Quantum bond vibrations in a C₁₈H₁₂ skeleton with one five-membered ring, two six-membered rings and one seven-membered ring

In a Su–Schrieffer–Heeger model without Coulomb terms, 18 π electrons in all, each of spin ½, move on 18 carbon atoms, bonded along 1–2–3–4–5–6–7–1, 4–10–11–12–13–14–9–10, 5–8–9, 11–18–17–16–15–12. The one-electron matrix h has −t on each of the 21 bonds, and each t is the coordinate of its own untruncated oscillator, with the potential (t − 1)²/κ and the quantum ω. In units of an unstrained bond's hopping, κ = 0.4 and ω = 0.1. Enclose the ground energy E, counted from the free oscillators' zero-point energy.

Bounds are rounded outwards (lower ones down, upper ones up), and both terms of a bond's energy are rounded so as to lower it. The tables' gaps come from the printed numbers.

At t = 1, det(x + h) = x¹⁸ − 21x¹⁶ + 180x¹⁴ − 2x¹³ − 820x¹² + 22x¹¹ + 2164x¹⁰ − 86x⁹ − 3378x⁸ + 146x⁷ + 3052x⁶ − 104x⁵ − 1490x⁴ + 24x³ + 338x² − 2x − 25. The occupied Hückel levels are −2.529, −2.118, −1.744, −1.469, −1.396, −1.121, −1.081, −0.596, −0.371, which before rounding give −24.851. A Lewis structure that doubles 1–7, 2–3, 4–10, 5–6, 8–9, 11–18, 12–15, 13–14, 16–17, at t = 1.4, gives E ≤ −9·2.4 = −21.6.

At any geometry the electrons' energy is at least −tr|X|, with X = h − μ, and tr|X| ≤ tr(A + XA⁻¹X)/2 for every matrix A > 0. That is quadratic in the t's, so H lies above a set of softened harmonic oscillators. For μ = 0 and a diagonal A, each atom adds −A/2. A bond gains −ct², with c the mean of 1/A on its two atoms, and its ground energy is −c/(1 − κc) + (ω/2)(√(1 − κc) − 1).
A = 1.9, as in McClelland's bound, gives E ≥ −18·0.95 − 21(0.6667 + 0.0056) = −31.2183. Better, take A = 1.8 on the twelve atoms with two bonds and 2.2 on the six atoms with three bonds:
eight bonds of type 2–2: c = 5/9, 1 − κc = 7/9, energy −0.7143 − 0.006
eight bonds of type 2–3: c = 50/99, 1 − κc = 79/99, energy −0.633 − 0.0054
five bonds of type 3–3: c = 5/11, 1 − κc = 9/11, energy −0.5556 − 0.0048
So E ≥ −(12·1.8 + 6·2.2)/2 − 8·0.7203 − 8·0.6384 − 5·0.5604 = −31.0716.

From above, relaxing the bonds to t = 1 + κp, with p the bond order, moves the levels to −3.08, −2.62, −2.18, −1.83, −1.75, −1.40, −1.31, −0.77, −0.48, at an elastic cost of 3.012. From the unrounded levels, that determinant gives E ≤ −27.856, and mixing in states with one phonon and one electron–hole pair gives E ≤ −27.902 (30 ms). The unrounded levels' HOMO–LUMO gap goes from 0.737 to 0.957. The tables give upper minus lower bound relative to the upper bound's gain over Hückel, here 3.051. The choice A = |X|, with μ at the Fermi level, makes the inequality exact at one geometry. At the relaxed one its diagonal is 1.60, 1.64, 1.58, 1.87, 1.93, 1.56, 1.64, 1.50, 1.95, 1.85, 1.94, 1.96, 1.62, 1.62, 1.63, 1.68, 1.67, 1.63. The first two rows are worked above, and each later bound is a separate certificate with a full matrix A.
A | E ≥ | gap
a number | −31.2183 | 109%
by number of bonds | −31.0716 | 104%
|X| with every t ≈ 1.24 | −28.065 | 5.3%
|X| at the relaxed geometry | −28.040 | 4.5%
optimized (90 ms) | −28.037 | 4.4%

At the relaxed geometry the comparison potential touches the true one and is convex, so for classical nuclei that geometry is the global minimum (to 10⁻⁶ in energy). The optimized A leaves frequencies of 0.73 to 0.90 times ω. Against the determinant it loses 0.181, 1.2% of that in the potential's minimum and 98.8% in zero-point energy, while the phonon admixture gains 0.046. Uncertified:
bonds | Hückel p | relaxed t | mean t in the lower bound
1–2 | 0.66 | 1.27 | 1.27
1–7, 16–17 | 0.62 | 1.24 | 1.24
2–3 | 0.64 | 1.25 | 1.25
3–4 | 0.62 | 1.25 | 1.25
4–5 | 0.41 | 1.15 | 1.16
4–10 | 0.52 | 1.21 | 1.21
5–6 | 0.56 | 1.22 | 1.22
5–8 | 0.63 | 1.26 | 1.25
6–7 | 0.69 | 1.28 | 1.28
8–9 | 0.57 | 1.23 | 1.22
9–10 | 0.53 | 1.22 | 1.21
9–14, 12–13 | 0.51 | 1.20 | 1.20
10–11 | 0.48 | 1.19 | 1.19
11–12 | 0.53 | 1.22 | 1.22
11–18, 12–15 | 0.58 | 1.23 | 1.23
13–14 | 0.77 | 1.31 | 1.31
15–16 | 0.71 | 1.29 | 1.28
17–18 | 0.70 | 1.29 | 1.28

one change | range of relaxed t | E ≥, relaxed A | E ≥, optimized A | E ≤ | gap
ω = 0.03 | as above | −27.912 | −27.912 | −27.871 | 1.4%
ω = 0.3 | as above | −28.404 | −28.385 | −27.981 | 13%
ω = 0.5 | as above | −28.768 | −28.719 | −28.046 | 21%
ω = 1 | as above | −29.678 | −29.512 | −28.175 | 40%
κ = 0.1 | 1.04 to 1.08 | −25.652 | −25.652 | −25.615 | 4.8%
κ = 0.2 | 1.08 to 1.16 | −26.450 | −26.449 | −26.378 | 4.6%
κ = 0.3 | 1.12 to 1.23 | −27.246 | −27.244 | −27.140 | 4.5%
κ = 1.2 | 1.41 to 1.97 | −34.368 | −34.353 | −34.009 | 3.8%
κ = 1.5 | 1.47 to 2.23 | unstable | −36.729 | −36.320 | 3.6%